61 particles with the inverse-cube repulsion 1/r³ in a periodic 2D cell

61 identical classical particles lie in a periodic cell of area 61, which is a 60° rhombus. They and their images interact by v(r) = 1/r³. Enclose e₀, the least value of the energy per particle e.

Bounds, including the one on the difference from the infinite crystal, are rounded outwards (lower ones down, upper ones up). Gaps come from the printed bounds.

The edges are 8.393, 8.393, and the wave exp(2πik·x) with indices (n₁ n₂) has k² = q/52.828, where q = n₁² + n₂² − n₁n₂. Take Ewald's split v = s + w with s = ∫ exp(−τr²) τ^(1/2) dτ/Γ(3/2) over τ > π, and let a hat denote the Fourier transform. Then e = b + ½ Σ s(r) + ½ Σ m ŵ(k). The first sum is over a particle's partners and images, averaged over particles, and the second over k ≠ 0, with m = |Σ exp(2πik·x)|²/3721. The constant is b = [ŵ(0) − w(0)]/2 = 4.1887902. Both sums are nonnegative, so e₀ ≥ 4.188.

A Bravais lattice fits if its reciprocal basis has integer indices with determinant ±61. The best found are:
basis | q | first three r (partners) | ½ Σ s | ½ Σ m ŵ | e, at most
(5 9) (4 −5) | 61, 61 | 1.075 (6), 1.861 (6), 2.149 (6) | 0.1552408 | 0.1023416 | 4.446373
(8 3) (1 8) | 49, 57 | 0.963 (2), 1.039 (2), 1.396 (2) | 0.2094 | 0.1308 | 4.5290
(1 7) (9 2) | 43, 67 | 0.902 (2), 1.126 (2), 1.312 (2) | 0.262 | 0.156 | 4.607
(7 2) (1 9) | 39, 73 | 0.859 (2), 1.176 (2), 1.355 (2) | 0.341 | 0.193 | 4.723
None of 304 numerical descents beats the first.

Following Delsarte and Yudin, move a function g(x) = Σ g_k cos(2πk·x)/61 from the first sum to the second. Both stay nonnegative if g lies below s summed over images and g_k ≥ −ŵ(k), and the bound rises by [g₀ − g(0)]/2. Linear programs find g, and Taylor bounds on boxes prove the inequality. Gaps are relative to the 0.258 between b and the upper bound. Unused waves have g_k = 0, so their ½ Σ m ŵ is dropped, which is listed for the best trial on the same scale. The relaxed (dual) optimum can give an unused wave an impossible m ≤ −0.002, and the first with k² < 5.5 is named.
q up to | waves | lower bound | gap | dropped | violated | seconds
16 | 60 | 4.209 | 92% | 40% | m(5 3) = −0.22 | 0.2
31 | 120 | 4.300 | 57% | 40% | m(6 6) = −0.26 | 0.2
57 | 210 | 4.339 | 42% | 40% | m(10 6) = −0.070 | 0.4
117 | 432 | 4.44455 | 0.71% | under 0.1% | m(11 11) = −0.16 | 0.7 (second of two passes)
175 | 648 | 4.446317 | 0.022% | under 0.1% | – | 1.5 (second of two passes)
259 | 954 | 4.446346 | 0.010% | under 0.1% | – | 2.3
So 4.446346 ≤ e₀ ≤ 4.446373. The smallest gaps also reflect the solver's tolerance, which tightens from row to row.

Some waves of the best certificate, with m averaged over those related by symmetry (uncertified; 0 means zero within the solvers' tolerance):
indices | number | q | k | ŵ | ŵ + g_k | m, relaxed | m, trial
(1 1) | 6 | 1 | 0.138 | 7.87 | 8.56 | 0 | 0
(2 1) | 6 | 3 | 0.238 | 5.34 | 5.91 | 0 | 0
(2 2) | 6 | 4 | 0.275 | 4.58 | 5.10 | 0 | 0
(6 6) | 6 | 36 | 0.826 | 0.222 | 0.136 | 0 | 0
(7 4) | 12 | 37 | 0.837 | 0.205 | 0.121 | 0 | 0
(7 5) | 12 | 39 | 0.859 | 0.175 | 0.0903 | 0 | 0
(7 6) | 12 | 43 | 0.902 | 0.129 | 0.0481 | 0 | 0
(8 4) | 6 | 48 | 0.953 | 0.0885 | 0.019 | 0 | 0
(7 7) | 6 | 49 | 0.963 | 0.0821 | 0.014 | 0 | 0
(8 5) | 12 | 49 | 0.963 | 0.0821 | 0.015 | 0 | 0
(8 6) | 12 | 52 | 0.992 | 0.0657 | 0.0062 | 0 | 0
(8 7) | 12 | 57 | 1.039 | 0.0456 | 1.5×10⁻⁸ | 0 | 0
(9 5) | 12 | 61 | 1.075 | 0.0341 | 0 | 0.50 | 0.50
(9 6) | 12 | 63 | 1.092 | 0.0295 | 2.9×10⁻⁸ | 0 | 0
(8 8) | 6 | 64 | 1.101 | 0.0275 | 0 | 0.00055 | 0
(9 7) | 12 | 67 | 1.126 | 0.0222 | 0.0016 | 0 | 0
(9 8) | 12 | 73 | 1.176 | 0.0145 | 0.0052 | 0 | 0
(10 5) | 6 | 75 | 1.192 | 0.0126 | 0.0064 | 0 | 0
(10 6) | 12 | 76 | 1.199 | 0.0118 | 0.0074 | 0 | 0
(10 7) | 12 | 79 | 1.223 | 0.00954 | 0.0092 | 0 | 0

The infinite triangular crystal has e = 4.446373. The trial matches that, and nothing in this cell is more than 2.7×10⁻⁵ lower.